A moment hierarchy for spins 1 and 5/2 on an octagonal prism

Sites 1…8 have spin s = 1; sites 9…16 have spin s = 5/2. H = Σ J Sᵢ·Sⱼ over 24 bonds:
J = 2 on 1–9, 2–10, 3–11, 4–12, 5–13, 6–14, 7–15, 8–16
J = 1 on 1–2, 1–8, 2–3, 3–4, 4–5, 5–6, 6–7, 7–8, 9–10, 9–16, 10–11, 11–12, 12–13, 13–14, 14–15, 15–16
It has 1.1×10¹⁰ states and 16 site symmetries. Enclose its ground-state energy E₀.

Bounds are rounded outwards (lower ones down, upper ones up). Gaps and percentages come from the printed bounds.

Luttinger–Tisza. As a matrix, J + diag(μ) ⪰ 0 for μ = 6.18 on {1…8} and 2.96 on {9…16}. Then H + ½Σ μSᵢ² is a sum of squares, and E₀ ≥ −½Σ μ s(s+1) = −½(8×6.18×2 + 8×2.96×8.75) ≥ −153.04. With s² instead, unentangled states have ⟨H⟩ ≥ −98.72.

Or split H into solvable pieces and their symmetry images, and add up the minima. S(A) sums the spins on the sites A:
  0.5 S₁·S(2,8,9) ≥ −0.5×1×(9/2 + 1) = −2.75 [8 images]
  0.5 S₉·S(1,10,16) ≥ −0.5×(5/2)×(6 + 1) = −8.75 [8 images]
  S₁·S₉ ≥ −1×(5/2 + 1) = −3.5; likewise S₂·S₁₀, S₃·S₁₁, S₄·S₁₂, S₅·S₁₃, S₆·S₁₄, S₇·S₁₅ and S₈·S₁₆
Pairs in several pieces get their full J: 2×0.5 = 1 on 1–2, 9–10; 1 + 2×0.5 = 2 on 1–9 (and pairs equivalent by symmetry). So E₀ ≥ −8×2.75 − 8×8.75 − 8×3.5 = −120. Luttinger–Tisza's optimum would make 0.5 S₉·S(1,10,16) ≈ −10.8, below its minimum.

Matrix-product states of spin 0 keeping 10, 30, 100 and 300 multiplets (13 s) certify E₀ ≤ −113.16, −113.43, −113.443 and −113.442. From below, minimize ⟨H⟩ over moments that obey ⟨O†O⟩ ≥ 0 for O in a growing span of operators, and two commutator conditions that any ground state meets. Quadratics are Sᵢ·Sⱼ, Sᵢ×Sⱼ and the symmetric traceless tensors SᵢᵃSⱼᵇ (also with i = j). Gaps are relative to the best trial energy, −113.443:
  the identity and the 16 spins, which is Luttinger–Tisza with the best μ (13 moments, <0.1 s): E₀ ≥ −152.94, gap 35%
  + quadratics on the 24 bonds (112 moments, <0.1 s): E₀ ≥ −114.56, gap 0.98%
  + quadratics on 56 pairs within distance 2 (321 moments, 0.3 s): E₀ ≥ −114.08, gap 0.56%
  + quadratics on all 120 pairs (529 moments, 1 s): E₀ ≥ −113.84, gap 0.35%
  + ⟨[H, Sᵢ·Sⱼ×Sₖ]⟩ = 0 (529 moments, 1 s): E₀ ≥ −113.81, gap 0.32%
  + ⟨[O†, [H, O]]⟩ ≥ 0 (529 moments, 3 s): E₀ ≥ −113.73, gap 0.25%
  + Sᵢ(Sⱼ·Sₖ) and Sᵢ·Sⱼ×Sₖ on connected sites (1739 moments, 8 s): E₀ ≥ −113.489, gap 0.041%
So −7.0931 ≤ E₀/16 ≤ −7.0901. Entanglement gains at least −98.72 + 113.443 = 14.723, and the enclosure's width, 0.046, is 0.31% of that.

The quadratics gain 39.1 in reaching −113.84. That bound falls to −116.71 (7% of the gain lost) without Sᵢ·Sⱼ, falls to −132.11 (47% of the gain lost) without Sᵢ×Sⱼ and barely changes without the tensors.

Uncertified mean ⟨Sᵢ·Sⱼ⟩ in the last relaxation (trial state in brackets), for 76 of the 120 pairs:
  distance 1: −1.03 (−1.03) on 8 pairs like 1–2, −3.19 (−3.19) on 8 pairs like 1–9, −6.77 (−6.77) on 8 pairs like 9–10
  distance 2: 0.80 (0.80) on 8 pairs like 1–3, 2.34 (2.34) on 16 pairs like 1–10, 5.42 (5.43) on 8 pairs like 9–11
  distance 3: −0.75 (−0.75) on 8 pairs like 1–4
  distance 4: 0.73 (0.73) on 4 pairs like 1–5
  distance 5: −1.91 (−1.92) on 8 pairs like 1–13
The pieces' gap of 5.8% arises as the trial state's unrounded correlations give 0.5 S₁·S(2,8,9) ≈ −2.63 against −2.75, 0.5 S₉·S(1,10,16) ≈ −8.36 against −8.75 and S₁·S₉ ≈ −3.19 against −3.5.

With ⟨H⟩ at most the trial energy, quadratics and commutators certify that in any ground state ⟨Sᵢ·Sⱼ⟩, averaged over the 8 pairs like 1–2, is in [−1.06, −0.98], out of [−2, 1]. Likewise S(S+1) ≤ 1.2, so the total spin is 0. As no loop is frustrated, Lieb–Mattis agrees.